Ground-state bootstrap of coupled anharmonic modes

On the whole of ℝ², with ħ = 1, H = ½(p_x² + p_y²) + V and
  V = x² + x⁴ − 0.5y² + 0.25y⁴ − 0.1x²y + 0.1xy³.
Bound the ground energy E₀ on both sides.

Bounds, including derived ones, are rounded outwards (lower ones down, upper ones up). Widths and growth factors come from the printed numbers, and keep two significant digits.

The partial derivatives of V are
  V_x = 4x³ + 0.1y³ − 0.2xy + 2x
  V_y = 0.3xy² + y³ − 0.1x² − y
Stationarity, ⟨[H, O]⟩ = 0, gives
  O = xp_x: ⟨p_x²⟩ = 4⟨x⁴⟩ + 0.1⟨xy³⟩ − 0.2⟨x²y⟩ + 2⟨x²⟩
  O = yp_y: ⟨p_y²⟩ = 0.3⟨xy³⟩ + ⟨y⁴⟩ − 0.1⟨x²y⟩ − ⟨y²⟩
  O = p_x: 4⟨x³⟩ + 0.1⟨y³⟩ − 0.2⟨xy⟩ + 2⟨x⟩ = 0
  O = p_y: 0.3⟨xy²⟩ + ⟨y³⟩ − 0.1⟨x²⟩ − ⟨y⟩ = 0
So E₀ = ⟨ε⟩, with ε = 3x⁴ + 0.3xy³ + 0.75y⁴ − 0.25x²y + 2x² − y².

Every state has ⟨O†O⟩ ≥ 0, and the ground state also has ⟨O†[H, O]⟩ ≥ 0, as O cannot lower its energy. For O = ∂_x + W, with a polynomial W, these are ⟨P⟩ ≥ 0 and ⟨N⟩ ≥ 0, where
  P = xV_x + W² − W_x, N = ½V_xx − 2WV_x + 0.5|∇W|², and likewise in the other variables.

From below:
  O = ∂_x + 1.8x + 0.1y: P₁ = 4x⁴ + 0.1xy³ − 0.2x²y + 5.24x² + 0.36xy + 0.01y² − 1.8
  O = ∂_y + 0.1x + 0.4y − 0.2x²: P₂ = 0.04x⁴ + 0.3xy³ + y⁴ − 0.04x³ − 0.26x²y + 0.01x² + 0.08xy − 0.84y² − 0.4
  ε − 0.5P₁ − 0.5P₂ = 0.98x⁴ + 0.1xy³ + 0.25y⁴ + 0.02x³ − 0.02x²y − 0.625x² − 0.22xy − 0.585y² + 1.1
This equals 0.57 + vᵀGv, where the positive pivots of G's Gaussian elimination show that it is a sum of squares:
  v = (y², xy, x², x, 1), G = [0.25, 0.05, −0.05, 0, −0.2925; 0.05, 0.1, 0, −0.01, −0.11; −0.05, 0, 0.98, 0.01, −0.32; 0, −0.01, 0.01, 0.015, 0; −0.2925, −0.11, −0.32, 0, 0.53], pivots ≈ 0.25, 0.090, 0.97, 0.014, 0.015
Hence E₀ ≥ 0.57.

From above:
  O = ∂_x + 2.5x: N₃ = −20x⁴ − 0.5xy³ + x²y − 4x² − 0.1y + 4.125
  O = ∂_y + 1.9y: N₄ = −1.14xy³ − 3.8y⁴ + 0.38x²y + 0.3xy + 5.3y² + 1.305
  −ε − 0.22N₃ − 0.21N₄ = 1.4x⁴ + 0.0494xy³ + 0.048y⁴ − 0.0498x²y − 1.12x² − 0.063xy − 0.113y² + 0.022y − 1.18155
This equals −1.5 + vᵀGv:
  v = (y², xy, x², y, 1), G = [0.048, 0.0247, −0.01, 0, −0.06; 0.0247, 0.02, 0, 0, −0.0315; −0.01, 0, 1.4, −0.0249, −0.56; 0, 0, −0.0249, 0.007, 0.011; −0.06, −0.0315, −0.56, 0.011, 0.31845], pivots ≈ 0.048, 0.0073, 1.4, 0.0066, 0.0086
Hence E₀ ≤ 1.5.

Give weight 1 to x and y and weight 2 to each momentum. Both conditions, for all O up to a total weight, and stationarity, for products of two such O, form a semidefinite program in the moments. Its least and greatest ⟨H⟩ bound E₀, and its duals are checked exactly. The width between the bounds is relative to the zero-point energy, E₀ − min V ≈ 1.32.

constraints | free moments | lower | upper | width | seconds
⟨V⟩ with position moments only | 14 | −0.2529 | none | — | 0.01
weight 2, without ⟨O†[H, O]⟩ ≥ 0 | 11 | 0.66 | none | — | 0.02
weight 2 (8 operators) | 17 | 0.66 | 1.47 | 0.61 | 0.03
weight 3 (16 operators) | 35 | 1.0631 | 1.155 | 0.070 | 0.1
weight 4 (30 operators) | 52 | 1.071102 | 1.0753 | 0.0032 | 0.5
weight 5 (50 operators) | 85 | 1.07115834 | 1.071178 | 1.5×10⁻⁵ | 2
weight 6 (80 operators) | 115 | 1.07115869 | 1.07115884 | 1.1×10⁻⁷ | 12

Trial states give E₀ ≤ 1.0730 (Hartree product) and E₀ ≤ 1.07115870 (44 oscillator states a variable). The bootstrap's upper bound passes the first at weight 5.

With constraints left out at weight 4, each bound's distance from the opposite end of the best interval, [1.07115869, 1.07115870], grows by the factor in brackets:

restriction | lower | upper
no product of two momenta | 1.07060 (×9.9) | 1.0758 (×1.1)
⟨O†O⟩ only without momenta | 0.66 (×7300) | 1.21 (×34)
⟨O†[H, O]⟩ ≥ 0 only to weight 3, stationarity kept | 1.0632 (×140) | 1.155 (×20)
⟨O†O⟩ only to weight 3 | 1.0633 (×140) | 1.123 (×13)
no O of weight 4 acts on y | 1.0638 (×130) | 1.146 (×18)

The same constraints bound other means. The further columns are uncertified.

mean of | certified at weight 4 | a loose optimum at weight 2, without ⟨O†[H, O]⟩ ≥ 0 | Hartree product state
x | [−0.00233, −0.00194] | −0.0021 | −0.0015
y | [0.037, 0.052] | 0.011 | 0.043
x² | [0.23429, 0.23453] | 0.28 | 0.23
y² | [0.659, 0.675] | 1.19 | 0.67
xy | [−0.01772, −0.01719] | −0.037 | 0 within 10⁻⁴
x⁴ | [0.15380, 0.15403] | 0.081 | 0.15
p_x² | [1.07820, 1.07869] | 0.88 | 1.08

The covariance of x and y is in [−0.01765, −0.01706], so they are anticorrelated. The variance of y is at least 0.656, so the dipole sum rule makes its polarizability at least 4 × 0.656² ≥ 1.721. The harmonic approximation min V + ½Σω, with min V ≈ −0.2528 and ω ≈ 1.264, 1.502, gives 1.1302, which is provably too high.